# Anderson's bound from overlapping clusters, with boundary terms: 5 electrons in 4 orbitals of the radical F[CH]CCl

The radical C₂H₃ClF (SMILES F[CH]CCl, with its heavy atoms numbered from the left). Bond lengths in Å: C2–H5 1.08. We keep 5 electrons in 4 atom-centred combinations of ROHF/6-31G* orbitals of the doublet, and freeze the other 36. They are 1 = sp(C2→H5), 2 = s(H5), 3 = p(F), 4 = p(C2). Only the Coulomb integrals (pp|qq) and the larger exchange integrals (pq|pq) are kept, and the mean field of the others is included in h. Off-diagonal elements of h that are smaller than 40 millihartree are dropped.

H = Σ h_pq E_pq + ½ Σ (pq|rs) (E_pq E_rs − δ_qr E_ps), where E_pq = a†_p↑ a_q↑ + a†_p↓ a_q↓. It is defined by these rounded integrals, in units of 10 millihartree, with h_pq = h_qp and (pq|rs) = (qp|rs) = (rs|pq). Any others are zero.
h11 = −231, h22 = −176, h33 = −252, h44 = −199, h12 = −43, h13 = 10
(11|11) = 84, (11|22) = 51, (11|33) = 34, (11|44) = 56, (22|22) = 81, (22|33) = 25, (22|44) = 35, (33|33) = 90, (33|44) = 35, (44|44) = 52
(14|14) = 6

Proved bounds are rounded outwards, and the gaps between them come from the printed numbers. Means, estimates and other approximate numbers below are rounded one at a time, so a list of them can miss its exact total in the last digit, and one that shows as zero may just be small. The bounds and gains that are used to compare choices come from unrounded coefficients, so a proof with rounded ones can differ from them. Choices that are combined are tuned again together, so their gains do not simply add.

The aim is to bound the lowest energy E of 5 electrons from below. If H is a sum of terms H_c on small clusters, and each has the lowest level e_c, then every H_c − e_c is a sum of squares, and E ≥ Σ e_c. Let z1 = E_11 − 1 be the excess of electrons in orbital 1, S1 its spin, T12 = E_12 + E_21 a hop and P12 = (E_12² + E_21²)/2 a pair hop, and so on.

## A trial state

For an upper bound use a Gutzwiller state ψ. Start from the determinant with these molecular orbitals, given as unnormalized combinations of orbitals 1 to 4:
two electrons in each of (1, 1, 0, 0) and (0, 1, 10, 0)
one up electron in (0, 0, 0, 1)
Expand it in occupations of the original orbitals, and multiply each term by g_p for every doubly occupied p, with g = (1, 0.7, 0.9, 0.9).
Summing exactly over its determinants gives ⟨z⟩ ≈ (0.15, −0.14, 0.99, 0.00) and E ≤ −766.73.

## Making H short-ranged

Choose a few clusters so that every hop and exchange integral lies in one, preferring those whose couplings are strong and share an orbital: A = {1, 2, 3} and B = {1, 2, 4}. We allow at most four clusters of three orbitals, and stop sooner if an extra one would add little in that respect.
In terms of the z, H has the constant −625, the linear terms −51 z1 − 24.5 z2 − 113 z3 − 50 z4, and the repulsion ½ Σ J_pq z_p z_q, with J_pq = (pp|qq) − ½ (pq|pq) for p ≠ q and J_pp = (pp|pp). An exchange integral also contributes (pq|pq)(P_pq − 2 S_p·S_q). The repulsion reaches beyond the clusters, so split it into a part that fits inside them and a long-ranged part W(z) that is a sum of squares when the charges add up to zero. The more is kept inside, the less is lost with W. Tuned numerically for clusters that share each term equally, and rounded, the part inside is
11.4 z1² + 20 z2² + 33 z3² + 2.9 z4² − 8.6 z1 z3 − 0.6 z1 z4 − 7.4 z2 z3 − 8.3 z2 z4
Exact elimination shows that the rest, W, is nonnegative for charges that add up to zero. So W(z − m) ≥ 0 for m = (0.1, −0.1, 1, 0), which is near ⟨z⟩ and has the same sum as z. Dropping that square leaves W(z) − W(z − m), which has at most a constant and terms that are linear in z. Since Σ z = 1, we can also take a tuned chemical potential μ = −10.3 from every linear term and put it in the constant, which matters because the number of electrons in a cluster is not fixed. Then
H ≥ −648.321 + 2.92 z1 + 19.2 z2 − 77.68 z3 − 3.67 z4 + 11.4 z1² + 20 z2² + 33 z3² + 2.9 z4² − 8.6 z1 z3 − 0.6 z1 z4 − 7.4 z2 z3 − 8.3 z2 z4 − 43 T12 + 10 T13 − 12 S1·S4 + 6 P14

## Equal shares

Divide each term about equally among the clusters that contain it:
HA = 1.5 z1 + 9.6 z2 − 77.68 z3 + 5.7 z1² + 10 z2² + 33 z3² − 21.5 T12 − 8.6 z1 z3 + 10 T13 − 7.4 z2 z3
HB = 1.42 z1 + 9.6 z2 − 3.67 z4 + 5.7 z1² + 10 z2² + 2.9 z4² − 21.5 T12 − 0.6 z1 z4 − 12 S1·S4 + 6 P14 − 8.3 z2 z4

| cluster | lowest level, rounded down, with its three best numbers of electrons |
| --- | --- |
| A | −59.91 with 3 (doublet); −82.41 with 4 (singlet); −62.23 with 5 (doublet) |
| B | −31.58 with 2 (singlet); −36.76 with 3 (doublet); −36.73 with 4 (singlet) |

So E ≥ −648.321 − 82.41 − 36.76 = −767.491.

## Where the clusters disagree

The bound can be low because we dropped a square, or because the separate ground states of the clusters fail to fit together into one state of all the electrons. To fit, they must at least agree about the orbitals that they share. We compare seven types of operator on those orbitals: charges, squared charges, products of charges, hops, spin couplings, pair hops and hops times charges, by which we mean (z_p + z_q) T_pq. The means in those ground states differ by less than 0.03 for every type.

Adding x times an operator to one cluster and taking it from another leaves the sum unchanged. To first order it raises the bound by x times the difference of the means, so it should be added where its mean is larger. But that holds only until another level of a cluster becomes its lowest, which can be almost at once, as tuning μ tends to leave two levels nearly tied. So the means are only a guide. Even operators that aren't in H can be moved.

Here is the bound when some types of operator may be moved in the best way, with μ and the split of the repulsion tuned again each time (computed, not proved). With exactly equal shares it is about −767.44, and all the types together would give about −766.96. To find which of them matter, add them one at a time, best first. Stop at four, or once all the rest would gain less than 1 millihartree or 8% of the remaining gap to the upper bound. Besides rounding, two things can make a proof fall short of these bounds: its tuning favours small coefficients, and leaves W a safety margin.

Alone: charges, −767.13; squared charges, −767.40; products of charges, −767.44; hops, −767.44; spin couplings, −767.44; pair hops, −767.44; hops times charges, −767.15. Take the charges.

Adding next: squared charges, −767.13; products of charges, −767.13; hops, −767.10; spin couplings, −767.13; pair hops, −767.13; hops times charges, −767.13. Take the hops.

Adding next: squared charges, −766.97; products of charges, −766.97; spin couplings, −766.98; pair hops, −766.96; hops times charges, −767.10. Take the pair hops.

## A second bound

Tuned again for that choice, and rounded, the part inside is
6.9 z1² + 22.2 z2² + 26.7 z3² + 9.2 z4² − 2.3 z1 z2 − 19.3 z1 z3 + 1.2 z1 z4 − 11.5 z2 z3
Exact elimination shows that the new W is also nonnegative for charges that add up to zero. With the same m, and μ = −3.8,
H ≥ −648.781 + 7.79 z1 + 17.47 z2 − 70.92 z3 − 9.52 z4 + 6.9 z1² + 22.2 z2² + 26.7 z3² + 9.2 z4² − 2.3 z1 z2 − 19.3 z1 z3 + 1.2 z1 z4 − 11.5 z2 z3 − 43 T12 + 10 T13 − 12 S1·S4 + 6 P14

Letting the charges, hops and pair hops move, and rounding, gives
HA = 31.6 z1 + 32.2 z2 − 70.92 z3 + 3.5 z1² + 11.1 z2² + 26.7 z3² − 1.1 z1 z2 − 18.9 T12 − 1.7 P12 − 19.3 z1 z3 + 10 T13 − 11.5 z2 z3
HB = −23.81 z1 − 14.73 z2 − 9.52 z4 + 3.4 z1² + 11.1 z2² + 9.2 z4² − 1.2 z1 z2 − 24.1 T12 + 1.7 P12 + 1.2 z1 z4 − 12 S1·S4 + 6 P14

| cluster | lowest level, rounded down, with its three best numbers of electrons |
| --- | --- |
| A | −69.01 with 2 (singlet); −74.78 with 3 (doublet); −77.15 with 4 (singlet) |
| B | −41.24 with 3 (doublet); −41.24 with 4 (singlet); −37.07 with 5 (doublet) |

So E ≥ −648.781 − 77.15 − 41.24 = −767.171.

The lower bound is at most 0.45 below the upper bound. Evaluating each nonnegative part in ψ shows where that slack lies.

| part | slack |
| --- | --- |
| the dropped square W(z − m) | 0.04 |
| cluster A, above its lowest level | 0.02 |
| cluster B, above its lowest level | 0.38 |
| rounding of the total and of the rows above | 0.01 |

## Result

So, rounding outwards, −767.18 ≤ E ≤ −766.73 is proved for this Hamiltonian. The window is 0.45 wide (about 4.5 millihartree). Diagonalizing in floating point gives E ≈ −766.95, which isn't part of the proof.

# The same method for 10 electrons in 6 orbitals of ozone with its O1–O2–O3 angle at 115°

Ozone (O₃, SMILES O=[O+][O-], with its heavy atoms numbered from the left), with its O1–O2–O3 angle set to 115°. It lies in the yz plane. Bond lengths in Å: O1–O2, O2–O3 1.24. We keep 10 electrons in 6 atom-centred combinations of RHF/cc-pVDZ orbitals, and freeze the other 14. They are 1 = s(O3), 2 = px(O1), 3 = px(O2), 4 = px(O3), 5 = p(O1), 6 = p(O3). Only the Coulomb integrals (pp|qq) and the larger exchange integrals (pq|pq) are kept, and the mean field of the others is included in h. Off-diagonal elements of h that are smaller than 40 millihartree are dropped.

H = Σ h_pq E_pq + ½ Σ (pq|rs) (E_pq E_rs − δ_qr E_ps), where E_pq = a†_p↑ a_q↑ + a†_p↓ a_q↓. It is defined by these rounded integrals, in units of 5 millihartree, with h_pq = h_qp and (pq|rs) = (qp|rs) = (rs|pq). Any others are zero.
h11 = −1102, h22 = −827, h33 = −861, h44 = −1012, h55 = −837, h66 = −1018, h23 = −28, h34 = −28
(11|11) = 171, (11|22) = 46, (11|33) = 69, (11|44) = 152, (11|55) = 48, (11|66) = 152, (22|22) = 161, (22|33) = 77, (22|44) = 49, (22|55) = 144, (22|66) = 51, (33|33) = 170, (33|44) = 77, (33|55) = 76, (33|66) = 76, (44|44) = 161, (44|55) = 51, (44|66) = 144, (55|55) = 160, (55|66) = 53, (66|66) = 160
(14|14) = 28, (16|16) = 28, (25|25) = 8, (46|46) = 8

The aim is to bound the lowest energy E of 10 electrons from below.

## A trial state

For an upper bound use a Gutzwiller state ψ. Start from the determinant with these molecular orbitals, given as unnormalized combinations of orbitals 1 to 6:
two electrons in each of (1, 0, 0, 0, 0, 0), (0, 20, 7, −2, 0, 0), (0, −2, 7, 20, 0, 0), (0, 0, 0, 0, 1, 0) and (0, 0, 0, 0, 0, 1)
Expand it in occupations of the original orbitals, and multiply each term by g_p for every doubly occupied p, with g = (1, 0.25, 0.95, 0.25, 1, 1).
Summing exactly over its determinants gives ⟨z⟩ ≈ (1.00, 0.27, 0.47, 0.27, 1.00, 1.00) and E ≤ −5525.06.

## Making H short-ranged

Choose a few clusters so that every hop and exchange integral lies in one, preferring those whose couplings are strong and share an orbital: A = {1, 3, 4, 6} and B = {2, 3, 4, 5}. We allow at most three clusters of four orbitals, and stop sooner if an extra one would add little in that respect.
In terms of the z, H has the constant −4428, the linear terms −577.5 z1 − 383.5 z2 − 401 z3 − 476.5 z4 − 389 z5 − 480 z6, and the repulsion ½ Σ J_pq z_p z_q, with J_pq = (pp|qq) − ½ (pq|pq) for p ≠ q and J_pp = (pp|pp). An exchange integral also contributes (pq|pq)(P_pq − 2 S_p·S_q). The repulsion reaches beyond the clusters, so split it into a part that fits inside them and a long-ranged part W(z) that is a sum of squares when the charges add up to zero. Tuned numerically for clusters that share each term equally, and rounded, the part inside is
−18.3 z1² + 61.3 z2² + 40 z3² + 22.2 z4² + 17.6 z5² − z6² − 0.3 z1 z3 − 7.4 z1 z4 − 41 z1 z6 + 13 z2 z3 − 3.3 z2 z4 + 67.8 z2 z5 − 21.9 z3 z5 + 0.8 z3 z6 − 11.8 z4 z5 + 4.9 z4 z6
Exact elimination shows that the rest, W, is nonnegative for charges that add up to zero. So W(z − m) ≥ 0 for m = (1, 0.2, 0.5, 0.3, 1, 1), which is near ⟨z⟩ and has the same sum as z. Dropping that square leaves W(z) − W(z − m), which has at most a constant and terms that are linear in z. Since Σ z = 4, we can also take a tuned chemical potential μ = −25.7 from every linear term and put it in the constant, which matters because the number of electrons in a cluster is not fixed. Then
H ≥ −5354.383 − 29.73 z1 − 133.23 z2 − 52 z3 − 23.56 z4 − 55.27 z5 + 28.03 z6 − 18.3 z1² + 61.3 z2² + 40 z3² + 22.2 z4² + 17.6 z5² − z6² − 0.3 z1 z3 − 7.4 z1 z4 − 41 z1 z6 + 13 z2 z3 − 3.3 z2 z4 + 67.8 z2 z5 − 21.9 z3 z5 + 0.8 z3 z6 − 11.8 z4 z5 + 4.9 z4 z6 − 56 S1·S4 + 28 P14 − 56 S1·S6 + 28 P16 − 28 T23 − 16 S2·S5 + 8 P25 − 28 T34 − 16 S4·S6 + 8 P46

## Equal shares

Divide each term about equally among the clusters that contain it:
HA = −29.73 z1 − 26 z3 − 11.8 z4 + 28.03 z6 − 18.3 z1² + 20 z3² + 11.1 z4² − z6² − 0.3 z1 z3 − 7.4 z1 z4 − 56 S1·S4 + 28 P14 − 41 z1 z6 − 56 S1·S6 + 28 P16 − 14 T34 + 0.8 z3 z6 + 4.9 z4 z6 − 16 S4·S6 + 8 P46
HB = −133.23 z2 − 26 z3 − 11.76 z4 − 55.27 z5 + 61.3 z2² + 20 z3² + 11.1 z4² + 17.6 z5² + 13 z2 z3 − 28 T23 − 3.3 z2 z4 + 67.8 z2 z5 − 16 S2·S5 + 8 P25 − 14 T34 − 21.9 z3 z5 − 11.8 z4 z5

| cluster | lowest level, rounded down, with its three best numbers of electrons |
| --- | --- |
| A | −80.1 with 3 (doublet); −80.35 with 6 (singlet); −80.4 with 7 (doublet) |
| B | −99.17 with 5 (doublet); −99.2 with 6 (singlet); −99.21 with 7 (doublet) |

So E ≥ −5354.383 − 80.4 − 99.21 = −5533.993.

## Where the clusters disagree

The bound can be low because we dropped a square, or because the separate ground states of the clusters fail to fit together into one state of all the electrons. Here are the means in those ground states, for up to three operators of each type, on which they differ most.

| operator | in each cluster | in ψ |
| --- | --- | --- |
| z3 | 0.54 in A, 0.65 in B | 0.47 |
| z4 | 0.46 in A, 0.96 in B | 0.27 |
| z3² | 0.54 in A, 0.65 in B | 0.56 |
| z4² | 0.46 in A, 0.96 in B | 0.30 |
| z3 z4 | 0.00 in A, 0.61 in B | −0.05 |
| T34 | 1.00 in A, 0.23 in B | 1.10 |
| (z3 + z4) T34 | 1.00 in A, 0.23 in B | 0.65 |

Here is the bound when some types of operator may be moved in the best way, with μ and the split of the repulsion tuned again each time (computed, not proved). With exactly equal shares it is about −5533.88, and all the types together would give about −5525.22.

Alone: charges, −5525.22; squared charges, −5533.62; products of charges, −5533.66; hops, −5533.67; spin couplings, −5533.88; pair hops, −5533.88; hops times charges, −5533.32. Take the charges.

## A second bound

Tuned again for that choice, and rounded, the part inside is
15.3 z1² + 55.7 z2² + 6.7 z3² + 52.6 z4² + 30.5 z5² + 47.3 z6² − 30 z1 z3 + 87.6 z1 z4 + 55.2 z1 z6 − 26 z2 z3 − 3.6 z2 z4 + 87.7 z2 z5 − 29.1 z3 z4 − 29.7 z3 z5 − 28.3 z3 z6 − 4 z4 z5 + 85.4 z4 z6
Exact elimination shows that the new W is also nonnegative for charges that add up to zero. With the same m, and μ = −23.3,
H ≥ −5142.209 − 209.18 z1 − 133.7 z2 + 62.03 z3 − 212.89 z4 − 85.89 z5 − 176.77 z6 + 15.3 z1² + 55.7 z2² + 6.7 z3² + 52.6 z4² + 30.5 z5² + 47.3 z6² − 30 z1 z3 + 87.6 z1 z4 + 55.2 z1 z6 − 26 z2 z3 − 3.6 z2 z4 + 87.7 z2 z5 − 29.1 z3 z4 − 29.7 z3 z5 − 28.3 z3 z6 − 4 z4 z5 + 85.4 z4 z6 − 56 S1·S4 + 28 P14 − 56 S1·S6 + 28 P16 − 28 T23 − 16 S2·S5 + 8 P25 − 28 T34 − 16 S4·S6 + 8 P46

Letting the charges move, and rounding, gives
HA = −209.18 z1 + 50.9 z3 − 195.2 z4 − 176.77 z6 + 15.3 z1² + 3.4 z3² + 26.3 z4² + 47.3 z6² − 30 z1 z3 + 87.6 z1 z4 − 56 S1·S4 + 28 P14 + 55.2 z1 z6 − 56 S1·S6 + 28 P16 − 14.6 z3 z4 − 14 T34 − 28.3 z3 z6 + 85.4 z4 z6 − 16 S4·S6 + 8 P46
HB = −133.7 z2 + 11.13 z3 − 17.69 z4 − 85.89 z5 + 55.7 z2² + 3.3 z3² + 26.3 z4² + 30.5 z5² − 26 z2 z3 − 28 T23 − 3.6 z2 z4 + 87.7 z2 z5 − 16 S2·S5 + 8 P25 − 14.5 z3 z4 − 14 T34 − 29.7 z3 z5 − 4 z4 z5

| cluster | lowest level, rounded down, with its three best numbers of electrons |
| --- | --- |
| A | −282.7 with 6 (singlet); −282.68 with 7 (doublet); −282.65 with 8 (singlet) |
| B | −100.36 with 5 (doublet); −100.46 with 6 (singlet); −100.45 with 8 (singlet) |

So E ≥ −5142.209 − 282.7 − 100.46 = −5525.369.

The lower bound is at most 0.31 below the upper bound.

| part | slack |
| --- | --- |
| the dropped square W(z − m) | 0.04 |
| cluster A, above its lowest level | 0.14 |
| cluster B, above its lowest level | 0.12 |
| rounding of the total and of the rows above | 0.01 |

## Result

So, rounding outwards, −5525.37 ≤ E ≤ −5525.06 is proved for this Hamiltonian. The window is 0.31 wide (about 1.6 millihartree). Diagonalizing in floating point gives E ≈ −5525.22, which isn't part of the proof.

# The same method for the out-of-plane π and unpaired electrons of the triplet [C]1=C[CH]O1 with its C2–C3 bond stretched to 2.20 Å

The triplet C₃H₂O (SMILES [C]1=C[CH]O1, with its heavy atoms numbered from the left), with its C2–C3 bond stretched from 1.39 to 2.20 Å. Bond lengths in Å: C1–C2 1.23. We keep 6 electrons in 5 atom-centred combinations of ROHF/6-31G orbitals of the triplet, and freeze the other 22. They are 1 = p(O), 2 = p(C1), 3 = p(C2), 4 = sp(C3), 5 = p(C3). Only the Coulomb integrals (pp|qq) and the larger exchange integrals (pq|pq) are kept, and the mean field of the others is included in h. Off-diagonal elements of h that are smaller than 40 millihartree are dropped.

H = Σ h_pq E_pq + ½ Σ (pq|rs) (E_pq E_rs − δ_qr E_ps), where E_pq = a†_p↑ a_q↑ + a†_p↓ a_q↓. It is defined by these rounded integrals, in units of 10 millihartree, with h_pq = h_qp and (pq|rs) = (qp|rs) = (rs|pq). Any others are zero.
h11 = −251, h22 = −197, h33 = −172, h44 = −212, h55 = −203, h12 = −14, h15 = −11, h23 = −18
(11|11) = 82, (11|22) = 35, (11|33) = 22, (11|44) = 31, (11|55) = 33, (22|22) = 66, (22|33) = 35, (22|44) = 29, (22|55) = 24, (33|33) = 62, (33|44) = 27, (33|55) = 22, (44|44) = 57, (44|55) = 51, (55|55) = 60
(45|45) = 5

The aim is to bound the lowest energy E of 6 electrons from below.

## A trial state

For an upper bound use a Gutzwiller state ψ. Start from the determinant with these molecular orbitals, given as unnormalized combinations of orbitals 1 to 5:
two electrons in each of (20, 2, −2, 0, 5) and (1, 12, 20, 0, −1)
one up electron in each of (0, 0, 0, 1, 0) and (−5, −1, 2, 0, 20)
Expand it in occupations of the original orbitals, and multiply each term by g_p for every doubly occupied p, with g = (0.7, 0.95, 0.5, 1, 0.75).
Summing exactly over its determinants gives ⟨z⟩ ≈ (0.88, −0.09, 0.15, 0.00, 0.07) and E ≤ −810.68.

## Making H short-ranged

Choose a few clusters so that every hop and exchange integral lies in one, preferring those whose couplings are strong and share an orbital: A = {1, 2, 3, 5} and B = {1, 2, 4, 5}. We allow at most three clusters of four orbitals, and stop sooner if an extra one would add little in that respect.
In terms of the z, H has the constant −728.5, the linear terms −89 z1 − 41 z2 − 35 z3 − 48 z4 − 45.5 z5, and the repulsion ½ Σ J_pq z_p z_q, with J_pq = (pp|qq) − ½ (pq|pq) for p ≠ q and J_pp = (pp|pp). An exchange integral also contributes (pq|pq)(P_pq − 2 S_p·S_q). The repulsion reaches beyond the clusters, so split it into a part that fits inside them and a long-ranged part W(z) that is a sum of squares when the charges add up to zero. Tuned numerically for clusters that share each term equally, and rounded, the part inside is
29.4 z1² + 7.1 z2² + 15.2 z3² + 8.9 z4² + 5.5 z5² + 0.9 z1 z2 − 2.5 z1 z3 + 1.3 z1 z4 − 1.2 z1 z5 − 6.6 z2 z3 − 7.2 z2 z4 − 16.2 z2 z5 − 9 z3 z5 + 4.5 z4 z5
Exact elimination shows that the rest, W, is nonnegative for charges that add up to zero. So W(z − m) ≥ 0 for m = (0.9, −0.1, 0.1, 0, 0.1), which is near ⟨z⟩ and has the same sum as z. Dropping that square leaves W(z) − W(z − m), which has at most a constant and terms that are linear in z. Since Σ z = 1, we can also take a tuned chemical potential μ = −7.5 from every linear term and put it in the constant, which matters because the number of electrons in a cluster is not fixed. Then
H ≥ −747.764 − 58.16 z1 + 0.19 z2 − 3.35 z3 − 10.29 z4 − 3.24 z5 + 29.4 z1² + 7.1 z2² + 15.2 z3² + 8.9 z4² + 5.5 z5² + 0.9 z1 z2 − 2.5 z1 z3 + 1.3 z1 z4 − 1.2 z1 z5 − 6.6 z2 z3 − 7.2 z2 z4 − 16.2 z2 z5 − 9 z3 z5 + 4.5 z4 z5 − 14 T12 − 11 T15 − 18 T23 − 10 S4·S5 + 5 P45

## Equal shares

Divide each term about equally among the clusters that contain it:
HA = −29.1 z1 + 0.1 z2 − 3.35 z3 − 1.6 z5 + 14.7 z1² + 3.5 z2² + 15.2 z3² + 2.8 z5² + 0.5 z1 z2 − 7 T12 − 2.5 z1 z3 − 0.6 z1 z5 − 5.5 T15 − 6.6 z2 z3 − 18 T23 − 8.1 z2 z5 − 9 z3 z5
HB = −29.06 z1 + 0.09 z2 − 10.29 z4 − 1.64 z5 + 14.7 z1² + 3.6 z2² + 8.9 z4² + 2.7 z5² + 0.4 z1 z2 − 7 T12 + 1.3 z1 z4 − 0.6 z1 z5 − 5.5 T15 − 7.2 z2 z4 − 8.1 z2 z5 + 4.5 z4 z5 − 10 S4·S5 + 5 P45

| cluster | lowest level, rounded down, with its three best numbers of electrons |
| --- | --- |
| A | −41.2 with 4 (singlet); −43.61 with 5 (doublet); −42.18 with 6 (singlet) |
| B | −21.37 with 4 (singlet); −21.42 with 5 (doublet); −21.37 with 6 (singlet) |

So E ≥ −747.764 − 43.61 − 21.42 = −812.794.

## Where the clusters disagree

The bound can be low because we dropped a square, or because the separate ground states of the clusters fail to fit together into one state of all the electrons. Here are the means in those ground states, for up to three operators of each type, on which they differ most.

| operator | in each cluster | in ψ |
| --- | --- | --- |
| z1 | 0.87 in A, 0.74 in B | 0.88 |
| z2 | −0.07 in A, 0.05 in B | −0.09 |
| z5 | 0.09 in A, −0.68 in B | 0.07 |
| z1² | 0.87 in A, 0.75 in B | 0.88 |
| z2² | 0.36 in A, 0.11 in B | 0.35 |
| z5² | 0.09 in A, 0.79 in B | 0.07 |
| z1 z2 | −0.09 in A, −0.04 in B | −0.12 |
| T12 | 0.47 in A, 0.68 in B | 0.50 |
| S1·S2 | −0.02 in A, −0.04 in B | −0.02 |
| (z1 + z2) T12 | 0.25 in A, 0.46 in B | 0.26 |
| z1 z5 | 0.00 in A, −0.62 in B | 0.00 |
| T15 | 0.56 in A, 1.02 in B | 0.50 |
| S1·S5 | 0.00 in A, −0.12 in B | 0.00 |
| P15 | 0.00 in A, 0.08 in B | 0.00 |
| (z1 + z5) T15 | 0.54 in A, −0.03 in B | 0.47 |
| z2 z5 | −0.01 in A, −0.07 in B | −0.01 |
| T25 | −0.05 in A, −0.22 in B | −0.08 |
| S2·S5 | 0.00 in A, 0.03 in B | 0.00 |
| (z2 + z5) T25 | 0.03 in A, 0.29 in B | 0.04 |

Here is the bound when some types of operator may be moved in the best way, with μ and the split of the repulsion tuned again each time (computed, not proved). With exactly equal shares it is about −812.69, and all the types together would give about −810.81.

Alone: charges, −811.54; squared charges, −812.02; products of charges, −811.77; hops, −812.03; spin couplings, −812.02; pair hops, −812.55; hops times charges, −812.32. Take the charges.

Adding next: squared charges, −811.12; products of charges, −811.26; hops, −811.18; spin couplings, −811.28; pair hops, −811.52; hops times charges, −811.22. Take the squared charges.

Adding next: products of charges, −811.02; hops, −810.84; spin couplings, −810.87; pair hops, −811.11; hops times charges, −810.89. Take the hops.

## A second bound

Tuned again for that choice, and rounded, the part inside is
20.9 z1² + 17.7 z2² + 21.4 z3² + 11 z4² + 13.3 z5² − 0.3 z1 z2 − 7.6 z1 z3 − 6.5 z1 z4 − 3.7 z1 z5 + 10.2 z2 z3 − 3.7 z2 z4 − 7.9 z2 z5 − 4.2 z3 z5 + 14.4 z4 z5
Exact elimination shows that the new W is also nonnegative for charges that add up to zero. With the same m, and μ = −7.1,
H ≥ −754.782 − 42.62 z1 + 0.48 z2 + 0.8 z3 − 4.31 z4 − 2.6 z5 + 20.9 z1² + 17.7 z2² + 21.4 z3² + 11 z4² + 13.3 z5² − 0.3 z1 z2 − 7.6 z1 z3 − 6.5 z1 z4 − 3.7 z1 z5 + 10.2 z2 z3 − 3.7 z2 z4 − 7.9 z2 z5 − 4.2 z3 z5 + 14.4 z4 z5 − 14 T12 − 11 T15 − 18 T23 − 10 S4·S5 + 5 P45

Letting the charges, squared charges and hops move, and rounding, gives
HA = −19.8 z1 + 0.9 z2 + 0.8 z3 + 3 z5 + 10.5 z1² + 17.6 z2² + 21.4 z3² + 6.1 z5² − 0.1 z1 z2 − 10.5 T12 − 7.6 z1 z3 − 1.9 z1 z5 − 5.9 T15 + 10.2 z2 z3 − 18 T23 − 4 z2 z5 + 0.8 T25 − 4.2 z3 z5
HB = −22.82 z1 − 0.42 z2 − 4.31 z4 − 5.6 z5 + 10.4 z1² + 0.1 z2² + 11 z4² + 7.2 z5² − 0.2 z1 z2 − 3.5 T12 − 6.5 z1 z4 − 1.8 z1 z5 − 5.1 T15 − 3.7 z2 z4 − 3.9 z2 z5 − 0.8 T25 + 14.4 z4 z5 − 10 S4·S5 + 5 P45

| cluster | lowest level, rounded down, with its three best numbers of electrons |
| --- | --- |
| A | −38.8 with 4 (singlet); −38.85 with 5 (doublet); −30.54 with 6 (singlet) |
| B | −17.3 with 5 (doublet); −17.27 with 6 (singlet); −17.27 with 7 (doublet) |

So E ≥ −754.782 − 38.85 − 17.3 = −810.932.

The lower bound is at most 0.26 below the upper bound.

| part | slack |
| --- | --- |
| the dropped square W(z − m) | 0.04 |
| cluster A, above its lowest level | 0.10 |
| cluster B, above its lowest level | 0.10 |
| rounding of the total and of the rows above | 0.02 |

## Result

So, rounding outwards, −810.94 ≤ E ≤ −810.68 is proved for this Hamiltonian. The window is 0.26 wide (about 2.6 millihartree). Diagonalizing in floating point gives E ≈ −810.81, which isn't part of the proof.

# The same method for H₆⁻ on a triangular lattice with spacing 1.80 Å

H₆⁻, on the sites (0,1), (1,0), (1,1), (1,2), (1,3), (2,1) of a triangular lattice (axes at 60°) with spacing 1.80 Å. We keep all 7 electrons, in 6 atom-centred combinations of ROHF/cc-pVDZ orbitals of the doublet. They are 1 = s(H1), 2 = s(H2), 3 = s(H3), 4 = s(H4), 5 = s(H5), 6 = s(H6). Only the Coulomb integrals (pp|qq) are kept, and the mean field of the others is included in h. Off-diagonal elements of h that are smaller than 30 millihartree are dropped.

H = Σ h_pq E_pq + ½ Σ (pq|rs) (E_pq E_rs − δ_qr E_ps), where E_pq = a†_p↑ a_q↑ + a†_p↓ a_q↓. It is defined by these rounded integrals, in units of 5 millihartree, with h_pq = h_qp and (pq|rs) = (qp|rs) = (rs|pq). Any others are zero.
h11 = −297, h22 = −291, h33 = −359, h44 = −334, h55 = −263, h66 = −312, h12 = −12, h13 = −16, h16 = 6, h23 = −14, h34 = −16, h36 = −16, h45 = −17, h46 = −15
(11|11) = 117, (11|22) = 53, (11|33) = 57, (11|44) = 34, (11|55) = 22, (11|66) = 30, (22|22) = 121, (22|33) = 55, (22|44) = 29, (22|55) = 20, (22|66) = 34, (33|33) = 138, (33|44) = 57, (33|55) = 30, (33|66) = 57, (44|44) = 135, (44|55) = 58, (44|66) = 56, (55|55) = 118, (55|66) = 34, (66|66) = 123

The aim is to bound the lowest energy E of 7 electrons from below.

## A trial state

For an upper bound use a Gutzwiller state ψ. Start from the determinant with these molecular orbitals, given as unnormalized combinations of orbitals 1 to 6:
two electrons in each of (20, 18, 10, 1, 0, −3), (−3, 1, 9, 7, −1, 20) and (0, −1, 0, 8, 20, −2)
one up electron in (−16, 20, −4, −1, 1, −1)
Expand it in occupations of the original orbitals, and multiply each term by g_p for every doubly occupied p, with g = (0.4, 0.3, 0.65, 0.7, 0.3, 0.4).
Summing exactly over its determinants gives ⟨z⟩ ≈ (0.32, 0.15, 0.01, −0.01, 0.23, 0.30) and E ≤ −1280.65.

## Making H short-ranged

Choose a few clusters so that every hop and exchange integral lies in one, preferring those whose couplings are strong and share an orbital: A = {1, 2, 3}, B = {1, 3, 6}, C = {3, 4, 5} and D = {3, 4, 6}. We allow at most four clusters of three orbitals, and stop sooner if an extra one would add little in that respect.
In terms of the z, H has the constant −1230, the linear terms −42.5 z1 − 39.5 z2 − 34 z3 − 32.5 z4 − 40 z5 − 39.5 z6, and the repulsion ½ Σ J_pq z_p z_q, with J_pq = (pp|qq). The repulsion reaches beyond the clusters, so split it into a part that fits inside them and a long-ranged part W(z) that is a sum of squares when the charges add up to zero. Tuned numerically for clusters that share each term equally, and rounded, the part inside is
32.1 z1² + 26.1 z2² + 24.6 z3² + 31 z4² + 47.2 z5² + 39 z6² − 6.5 z1 z2 − 13.5 z1 z3 − 5.2 z1 z6 − 21.5 z2 z3 + 1.1 z3 z4 − 12.9 z3 z5 + 1.1 z3 z6 + 11.6 z4 z5
Exact elimination shows that the rest, W, is nonnegative for charges that add up to zero. So W(z − m) ≥ 0 for m = (0.3, 0.2, 0, 0, 0.2, 0.3), which is near ⟨z⟩ and has the same sum as z. Dropping that square leaves W(z) − W(z − m), which has at most a constant and terms that are linear in z. Since Σ z = 1, we can also take a tuned chemical potential μ = 23 from every linear term and put it in the constant, which matters because the number of electrons in a cluster is not fixed. Then
H ≥ −1226.187 − 22.8 z1 − 16.69 z2 + 4.8 z3 − 13.42 z4 − 37.48 z5 − 24.84 z6 + 32.1 z1² + 26.1 z2² + 24.6 z3² + 31 z4² + 47.2 z5² + 39 z6² − 6.5 z1 z2 − 13.5 z1 z3 − 5.2 z1 z6 − 21.5 z2 z3 + 1.1 z3 z4 − 12.9 z3 z5 + 1.1 z3 z6 + 11.6 z4 z5 − 12 T12 − 16 T13 + 6 T16 − 14 T23 − 16 T34 − 16 T36 − 17 T45 − 15 T46

## Equal shares

Divide each term about equally among the clusters that contain it:
HA = −11.4 z1 − 16.69 z2 + 1.2 z3 + 16.1 z1² + 26.1 z2² + 6.2 z3² − 6.5 z1 z2 − 12 T12 − 6.8 z1 z3 − 8 T13 − 21.5 z2 z3 − 14 T23
HB = −11.4 z1 + 1.2 z3 − 12.4 z6 + 16 z1² + 6.2 z3² + 19.5 z6² − 6.7 z1 z3 − 8 T13 − 5.2 z1 z6 + 6 T16 + 0.6 z3 z6 − 8 T36
HC = 1.2 z3 − 6.7 z4 − 37.48 z5 + 6.2 z3² + 15.5 z4² + 47.2 z5² + 0.6 z3 z4 − 8 T34 − 12.9 z3 z5 + 11.6 z4 z5 − 17 T45
HD = 1.2 z3 − 6.72 z4 − 12.44 z6 + 6 z3² + 15.5 z4² + 19.5 z6² + 0.5 z3 z4 − 8 T34 + 0.5 z3 z6 − 8 T36 − 15 T46

| cluster | lowest level, rounded down, with its three best numbers of electrons |
| --- | --- |
| A | −16.82 with 2 (singlet); −18.39 with 3 (doublet); −15.52 with 4 (triplet) |
| B | −11.37 with 3 (doublet); −17.46 with 4 (singlet); −6.62 with 5 (doublet) |
| C | −14.64 with 2 (singlet); −22.61 with 3 (doublet); −22.63 with 4 (singlet) |
| D | −20.83 with 2 (singlet); −20.72 with 3 (doublet); −13.34 with 4 (triplet) |

So E ≥ −1226.187 − 18.39 − 17.46 − 22.63 − 20.83 = −1305.497.

## Where the clusters disagree

The bound can be low because we dropped a square, or because the separate ground states of the clusters fail to fit together into one state of all the electrons. Here are the means in those ground states, for up to three operators of each type, on which they differ most.

| operator | in each cluster | in ψ |
| --- | --- | --- |
| z1 | 0.14 in A, 0.48 in B | 0.32 |
| z3 | −0.20 in A, 0.14 in B, 0.68 in C, −0.76 in D | 0.01 |
| z6 | 0.38 in B, −0.05 in D | 0.30 |
| z1² | 0.15 in A, 0.52 in B | 0.37 |
| z3² | 0.28 in A, 0.39 in B, 0.69 in C, 0.78 in D | 0.35 |
| z6² | 0.45 in B, 0.31 in D | 0.37 |
| T13 | 0.43 in A, 1.26 in B | 1.10 |
| S1·S3 | 0.01 in A, −0.20 in B | −0.21 |
| P13 | 0.01 in A, 0.10 in B | 0.07 |
| (z1 + z3) T13 | 0.12 in A, 0.54 in B | 0.30 |
| z3 z4 | −0.27 in C, 0.04 in D | −0.05 |
| T34 | 1.16 in C, 0.86 in D | 0.60 |
| S3·S4 | −0.13 in C, −0.07 in D | −0.04 |
| (z3 + z4) T34 | 0.47 in C, −0.54 in D | 0.03 |
| z3 z6 | −0.14 in B, −0.06 in D | −0.10 |
| T36 | 1.36 in B, 0.91 in D | 1.06 |
| S3·S6 | −0.25 in B, −0.10 in D | −0.19 |
| P36 | 0.13 in B, 0.07 in D | 0.07 |
| (z3 + z6) T36 | 0.48 in B, −0.44 in D | 0.29 |

Here is the bound when some types of operator may be moved in the best way, with μ and the split of the repulsion tuned again each time (computed, not proved). With exactly equal shares it is about −1305.27, and all the types together would give about −1287.93.

Alone: charges, −1296.44; squared charges, −1300.52; products of charges, −1302.80; hops, −1300.20; spin couplings, −1302.43; pair hops, −1304.04; hops times charges, −1300.40. Take the charges.

Adding next: squared charges, −1294.43; products of charges, −1294.96; hops, −1291.59; spin couplings, −1292.94; pair hops, −1294.99; hops times charges, −1296.13. Take the hops.

Adding next: squared charges, −1288.94; products of charges, −1291.10; spin couplings, −1290.49; pair hops, −1291.43; hops times charges, −1290.79. Take the squared charges.

Adding next: products of charges, −1288.67; spin couplings, −1288.71; pair hops, −1288.84; hops times charges, −1288.80. Take the products of charges.

## A second bound

Tuned again for that choice, and rounded, the part inside is
45.4 z1² + 49.7 z2² + 26.1 z3² + 46.3 z4² + 49.4 z5² + 36 z6² + 30.8 z1 z2 + 1.1 z1 z3 − 8.3 z1 z6 + 3.1 z2 z3 − 6.8 z3 z4 − 21.7 z3 z5 − 11.2 z3 z6 + 28.7 z4 z5 + 9.5 z4 z6
Exact elimination shows that the new W is also nonnegative for charges that add up to zero. With the same m, and μ = 33.1,
H ≥ −1212.169 − 47.41 z1 − 47.42 z2 − 9.15 z3 − 29.79 z4 − 48.46 z5 − 32.21 z6 + 45.4 z1² + 49.7 z2² + 26.1 z3² + 46.3 z4² + 49.4 z5² + 36 z6² + 30.8 z1 z2 + 1.1 z1 z3 − 8.3 z1 z6 + 3.1 z2 z3 − 6.8 z3 z4 − 21.7 z3 z5 − 11.2 z3 z6 + 28.7 z4 z5 + 9.5 z4 z6 − 12 T12 − 16 T13 + 6 T16 − 14 T23 − 16 T34 − 16 T36 − 17 T45 − 15 T46

Letting the charges, hops, squared charges and products of charges move, and rounding, gives
HA = −34.1 z1 − 47.42 z2 − 9 z3 + 31 z1² + 49.7 z2² + 19.3 z3² + 30.8 z1 z2 − 12 T12 + 2.3 z1 z3 − 14.7 T13 + 3.1 z2 z3 − 14 T23
HB = −13.31 z1 + 0.1 z3 − 4.2 z6 + 14.4 z1² + 0.4 z3² + 6.8 z6² − 1.2 z1 z3 − 1.3 T13 − 8.3 z1 z6 + 6 T16 + 0.4 z3 z6 + 0.6 T36
HC = 5.9 z3 − 22.4 z4 − 48.46 z5 + 3.1 z3² + 31.1 z4² + 49.4 z5² − 1.5 z3 z4 − 5 T34 − 21.7 z3 z5 + 28.7 z4 z5 − 17 T45
HD = −6.15 z3 − 7.39 z4 − 28.01 z6 + 3.3 z3² + 15.2 z4² + 29.2 z6² − 5.3 z3 z4 − 11 T34 − 11.6 z3 z6 − 16.6 T36 + 9.5 z4 z6 − 15 T46

| cluster | lowest level, rounded down, with its three best numbers of electrons |
| --- | --- |
| A | −24.46 with 3 (doublet); −24.5 with 4 (triplet); −0.11 with 5 (doublet) |
| B | −4.9 with 4 (singlet); −4.92 with 5 (doublet); −4.91 with 6 (singlet) |
| C | −20.1 with 2 (singlet); −20.1 with 3 (doublet); −20.15 with 5 (doublet) |
| D | −27.25 with 2 (singlet); −27.23 with 3 (doublet); −27.12 with 4 (triplet) |

So E ≥ −1212.169 − 24.5 − 4.92 − 20.15 − 27.25 = −1288.989.

The lower bound is at most 8.34 below the upper bound.

| part | slack |
| --- | --- |
| the dropped square W(z − m) | 0.65 |
| cluster A, above its lowest level | 1.95 |
| cluster B, above its lowest level | 1.54 |
| cluster C, above its lowest level | 1.90 |
| cluster D, above its lowest level | 2.28 |
| rounding of the total and of the rows above | 0.02 |

## Result

So, rounding outwards, −1288.99 ≤ E ≤ −1280.65 is proved for this Hamiltonian. The window is 8.34 wide (about 42 millihartree). Diagonalizing in floating point gives E ≈ −1281.51, which isn't part of the proof.